Positive kernels for the spin-½ chain with Heisenberg couplings (1/r)(1/2)^(r − 1) and short-range Heisenberg bonds

Each site n ∈ ℤ has a spin Sₙ of length ½ (ħ = 1), and

H = Σₙ Σᵣ J(r) Sₙ·Sₙ₊ᵣ + Σₙ [−0.5 Sₙ·Sₙ₊₁],

with J(r) = (1/r)(1/2)^(r − 1) for every r ≥ 1. Bound the ground-state energy per site, e, with no cut-off on the range.

Bounds are rounded outwards (lower ones down, upper ones up), and each term of a lower bound, such as the self-energy, is rounded down. Gaps and percentages come from the printed numbers.

For a block of ℓ adjacent spins with total spin T, let Q(ℓ) = T² ≥ 0. Summed over positions, it holds each pair at distance r < ℓ with weight 2(ℓ − r), and each Sₙ² with weight ℓ. Since J = 1, 1/4, 1/12, 1/32, 1/80, 1/192, … is convex, the numbers a(ℓ) = [J(ℓ − 1) − 2J(ℓ) + J(ℓ + 1)]/2 are positive: a(4) = 1/60, a(5) = 11/1920, a(6) ≈ 0.00216, a(7) ≈ 0.000860, …. Per site, the sum of a(ℓ)Q(ℓ) over ℓ ≥ 4 is ½G(0) Sₙ² + Σᵣ G(r) Sₙ·Sₙ₊ᵣ, where G equals J for r ≥ 3 and continues inwards along a straight line, G(2) = 13/96, G(1) = 3/16 and G(0) = 23/96. G is called a positive kernel because this operator is nonnegative. Odd blocks have half-integer spin and Q ≥ 3/4, so it is even at least (3/4)[a(5) + a(7) + …] ≥ 0.0050.

Taking that operator out of H leaves J − G = 13/16 at r = 1 and 11/96 at r = 2, the short-range terms, and the self-energy −(23/192) Sₙ² = −23/256. Apart from that constant, this is the sum of the translates of

K = (5/32) (S₁·S₂ + S₂·S₃) + (11/96) S₁·S₃,

and so at least K's lowest level per site. The sectors of K begin at −49/384 ≈ −0.127604 for total spin ½ (2 multiplets) and 41/384 ≈ 0.107 for 3/2 (1). So e ≥ −0.1277 − 0.0899 + 0.005 = −0.2126.

A matrix-product state of bond dimension 24, with blocks of over 49 spins bounded piecewise by Cauchy–Schwarz, gives e ≤ −0.1900. It has ⟨Q(4)⟩ = 0.73, ⟨Q(5)⟩ = 0.79, ⟨Q(6)⟩ = 0.78, ⟨Q(7)⟩ = 0.81 and ⟨Q(12)⟩ = 0.82. Its Σ a(ℓ)[⟨Q(ℓ)⟩ − min Q(ℓ)] over 4 ≤ ℓ ≤ 49 is 0.015, which is 66% of the gap from −0.1900 down to −0.2126.

Using only blocks with ℓ ≥ 6 gives G(0), …, G(4) ≈ 0.0490, 0.0417, 0.0344, 0.0271, 0.01979, so J − G ≈ 0.9583, 0.2156, 0.0562, 0.0115. Sharing each remaining term unevenly among its copies on five spins gives

K = 0.1 S₁·S₂ + 0.12915 S₂·S₃ + 0.12915 S₃·S₄ + 0.1 S₄·S₅ + 0.08 S₁·S₃ + 0.0556 S₂·S₄ + 0.08 S₃·S₅ + 0.0281 S₁·S₄ + 0.0281 S₂·S₅ + 0.0115 S₁·S₅.

The sectors of K begin at −0.18155 for total spin ½, −0.084 for 3/2 and 0.1854 for 5/2. So e ≥ −0.1816 − 0.0184 (self-energy) + 0.0007 (odd blocks) − 0.0002 (rounding of the couplings) = −0.1995.

Below, couplings that fit in a cluster are bounded by minimizing over density matrices with equal left and right marginals. The longer ones are each set to their least value, −0.75 J(r), or absorbed in a kernel that equals J at those distances. It is the straight line, or an optimized one that may hold any squares of weighted sums of 25 adjacent spins and reweight the odd blocks. A gap is the distance to −0.1900 as a fraction of |e| ≈ 0.1900.

spins | ΣJ beyond the cluster | bond by bond | gap | straight line | gap | optimized | gap | its time
3 | 0.14 | −0.290 | 53% | −0.2124 | 12% | −0.212 | 12% | 0.1 s
4 | 0.053 | −0.269 | 42% | −0.2124 | 12% | −0.212 | 12% | 0.1 s
5 | 0.022 | −0.2123 | 12% | −0.1991 | 4.8% | −0.1988 | 4.6% | 0.1 s
6 | 0.0092 | −0.209 | 10% | −0.1991 | 4.8% | −0.1988 | 4.6% | 0.2 s
7 | 0.0040 | −0.1972 | 3.8% | −0.1947 | 2.5% | −0.1947 | 2.5% | 0.5 s
8 | 0.0018 | −0.1965 | 3.4% | −0.1947 | 2.5% | −0.1947 | 2.5% | 0.3 s
9 | 0.00079 | −0.1934 | 1.8% | −0.1929 | 1.5% | −0.1928 | 1.5% | 0.6 s
10 | 0.00036 | −0.1932 | 1.7% | −0.1929 | 1.5% | −0.1928 | 1.5% | 5 s

Altogether −0.1928 ≤ e ≤ −0.1900. The lower bound comes from the table's optimized entry for nine spins, by a separate certificate that is not printed. On ten spins the optimized kernel leaves a gap of 0.0028, 1.1 times smaller than the 0.0032 from bounding far bonds one by one. The kernels there, and the uncertified means of Sₙ·Sₙ₊ᵣ, are:

r | J | straight-line G | optimized G | mean with the optimized G | in the trial state
0 | – | 0.00126 | 0.00205 | – | –
1 | 1.0 | 0.00115 | 0.00187 | −0.437 | −0.421
2 | 0.25 | 0.00105 | 0.00175 | 0.133 | 0.101
3 | 0.083 | 0.00094 | 0.00157 | −0.110 | −0.073
4 | 0.031 | 0.00083 | 0.00138 | 0.083 | 0.046
5 | 0.013 | 0.00073 | 0.00117 | −0.088 | −0.036
6 | 0.0052 | 0.00062 | 0.00096 | 0.083 | 0.024
7 | 0.0022 | 0.00051 | 0.00076 | −0.110 | −0.020
8 | 0.00098 | 0.00041 | 0.00056 | 0.133 | 0.014
9 | 0.00043 | 0.00030 | 0.00039 | −0.437 | −0.013